Local energies for the spin-1/2 XXZ model on an open ladder of three rungs

The bonds ⟨ij⟩ are 1–2, 1–3, 2–4, 3–4, 3–5, 4–6, 5–6. H = Σ J [SᵢˣSⱼˣ + SᵢʸSⱼʸ + Δ SᵢᶻSⱼᶻ], in the sector whose total Sᶻ is N below its maximum. Enclose the lowest eigenvalue E₀ for
  (a) N = 3; J = 4; Δ = 1
  (b) N = 3; J = 4; Δ = 0
  (c) N = 3; J = 4; Δ = −2

Bounds are rounded outwards (lower ones down, upper ones up). Percentages come from the rounded numbers as printed.

(a) Turn sites 1, 4 and 5 by π about z, which reverses the sign of the transverse terms (Marshall). No off-diagonal element is positive, so by Perron–Frobenius some ground state is nonnegative and has every symmetry. Up to the site permutations (1 5)(2 6) and (1 2)(3 4)(5 6), and flipping all spins, the amplitudes (with their weights) are ψ₁ on ↓↓↓↑↑↑ (4), ψ₂ on ↓↓↑↑↓↑ (8), ψ₃ on ↓↑↓↑↓↑ (2), ψ₄ on ↓↑↓↑↑↓ (4), ψ₅ on ↓↑↑↓↓↑ (2). The weight w counts the configurations that share an amplitude. H is symmetric for the squared norm Σ wψ², and ⟨H⟩ = Σ wψ(Hψ)/Σ wψ². On the amplitudes, H acts as
  (Hψ)₁ = −ψ₁ − 4ψ₂
  (Hψ)₂ = −2ψ₁ − 3ψ₂ − 2ψ₄ − 2ψ₅
  (Hψ)₃ = ψ₃ − 4ψ₄ − 2ψ₅
  (Hψ)₄ = −4ψ₂ − 2ψ₃ − 5ψ₄ − 2ψ₅
  (Hψ)₅ = −8ψ₂ − 2ψ₃ − 4ψ₄ − 7ψ₅
The row sums are −5, −9, −5, −13, −21, so E₀ ≥ −21 (Gershgorin).

For any positive ψ, the lowest level is a weighted average of the entry-by-entry ratios Hψ/ψ, as the overlap of ψ with that nonnegative ground state shows. So the least ratio is a lower bound (Barta), while ⟨H⟩ is an upper bound. ψ = (1, 2, 2, 3, 6) gives Hψ = (−9, −26, −22, −39, −74), with ratios of about −9, −13, −11, −13, −12.33. The least gives E₀ ≥ −13, and ⟨H⟩ = (−36 − 416 − 88 − 468 − 888)/(4 + 32 + 8 + 36 + 72) = −237/19 ≤ −12.4736.

ψ = (3, 7, 7, 11, 20) gives Hψ = (−31, −89, −77, −137, −254), with ratios of about −10.33, −12.71, −11, −12.45, −12.7. The least gives E₀ ≥ −89/7 ≥ −12.7143, and ⟨H⟩ = (−372 − 4984 − 1078 − 6028 − 10160)/(36 + 392 + 98 + 484 + 800) ≤ −12.4983.

ψ = (6, 17, 15, 26, 49) gives Hψ = (−74, −213, −187, −326, −613), with ratios of about −12.33, −12.53, −12.47, −12.54, −12.51. The least gives E₀ ≥ −163/13 ≥ −12.5385, and ⟨H⟩ = (−1776 − 28968 − 5610 − 33904 − 60074)/(144 + 2312 + 450 + 2704 + 4802) ≤ −12.5174.

Hence −12.5385 ≤ E₀ ≤ −12.5174, a gap of 0.38% of the trial energy's depth below the best unsymmetrized configuration (at −7). Numerically (uncertified) E₀ ≈ −12.5175, so the lower bound has over 99% of the slack.

(b) Now
  (Hψ)₁ = −2ψ₁ − 4ψ₂
  (Hψ)₂ = −2ψ₁ − 2ψ₂ − 2ψ₄ − 2ψ₅
  (Hψ)₃ = −4ψ₄ − 2ψ₅
  (Hψ)₄ = −4ψ₂ − 2ψ₃ − 2ψ₄ − 2ψ₅
  (Hψ)₅ = −8ψ₂ − 2ψ₃ − 4ψ₄
The row sums are −6, −8, −6, −10, −14, so E₀ ≥ −14.

ψ = (2, 3, 3, 4, 5) gives Hψ = (−16, −28, −26, −36, −46), with ratios of about −8, −9.33, −8.67, −9, −9.2. The least gives E₀ ≥ −28/3 ≥ −9.3334, and ⟨H⟩ = (−128 − 672 − 156 − 576 − 460)/(16 + 72 + 18 + 64 + 50) = −498/55 ≤ −9.0545.

ψ = (5, 9, 9, 12, 15) gives Hψ = (−46, −82, −78, −108, −138), with ratios of about −9.2, −9.11, −8.67, −9, −9.2. The least gives E₀ ≥ −46/5 = −9.2, and ⟨H⟩ = (−920 − 5904 − 1404 − 5184 − 4140)/(100 + 648 + 162 + 576 + 450) = −1097/121 ≤ −9.0661.

ψ = (29, 50, 47, 65, 83) gives Hψ = (−258, −454, −426, −590, −754), with ratios of about −8.90, −9.08, −9.06, −9.08, −9.08. The least gives E₀ ≥ −754/83 ≥ −9.0844, and ⟨H⟩ = (−29928 − 181600 − 40044 − 153400 − 125164)/(3364 + 20000 + 4418 + 16900 + 13778) = −3582/395 ≤ −9.0683.

Hence −9.0844 ≤ E₀ ≤ −9.0683, a gap of 0.18% of the trial energy's depth below the best unsymmetrized configuration (at 0). Numerically E₀ ≈ −9.0686, so the lower bound has 98% of the slack.

(c) Now
  (Hψ)₁ = −4ψ₁ − 4ψ₂
  (Hψ)₂ = −2ψ₁ − 2ψ₄ − 2ψ₅
  (Hψ)₃ = −2ψ₃ − 4ψ₄ − 2ψ₅
  (Hψ)₄ = −4ψ₂ − 2ψ₃ + 4ψ₄ − 2ψ₅
  (Hψ)₅ = −8ψ₂ − 2ψ₃ − 4ψ₄ + 14ψ₅
The row sums are −8, −6, −8, −4, 0, so E₀ ≥ −8.

ψ = (6, 4, 4, 3, 3) gives Hψ = (−40, −24, −26, −18, −10), with ratios of about −6.67, −6, −6.5, −6, −3.33. The least gives E₀ ≥ −20/3 ≥ −6.6667, and ⟨H⟩ = (−960 − 768 − 208 − 216 − 60)/(144 + 128 + 32 + 36 + 18) = −1106/179 ≤ −6.1787.

ψ = (19, 11, 11, 8, 7) gives Hψ = (−120, −68, −68, −48, −44), with ratios of about −6.32, −6.18, −6.18, −6, −6.29. The least gives E₀ ≥ −120/19 ≥ −6.3158, and ⟨H⟩ = (−9120 − 5984 − 1496 − 1536 − 616)/(1444 + 968 + 242 + 256 + 98) = −293/47 ≤ −6.2340.

ψ = (73, 41, 40, 29, 26) gives Hψ = (−456, −256, −248, −180, −160), with ratios of about −6.25, −6.24, −6.2, −6.21, −6.15. The least gives E₀ ≥ −456/73 ≥ −6.2466, and ⟨H⟩ = (−133152 − 83968 − 19840 − 20880 − 8320)/(21316 + 13448 + 3200 + 3364 + 1352) = −6654/1067 ≤ −6.2361.

Hence −6.2466 ≤ E₀ ≤ −6.2361, a gap of 0.25% of the trial energy's depth below the best unsymmetrized configuration (at −2). Numerically E₀ ≈ −6.2363, so the lower bound has 98% of the slack.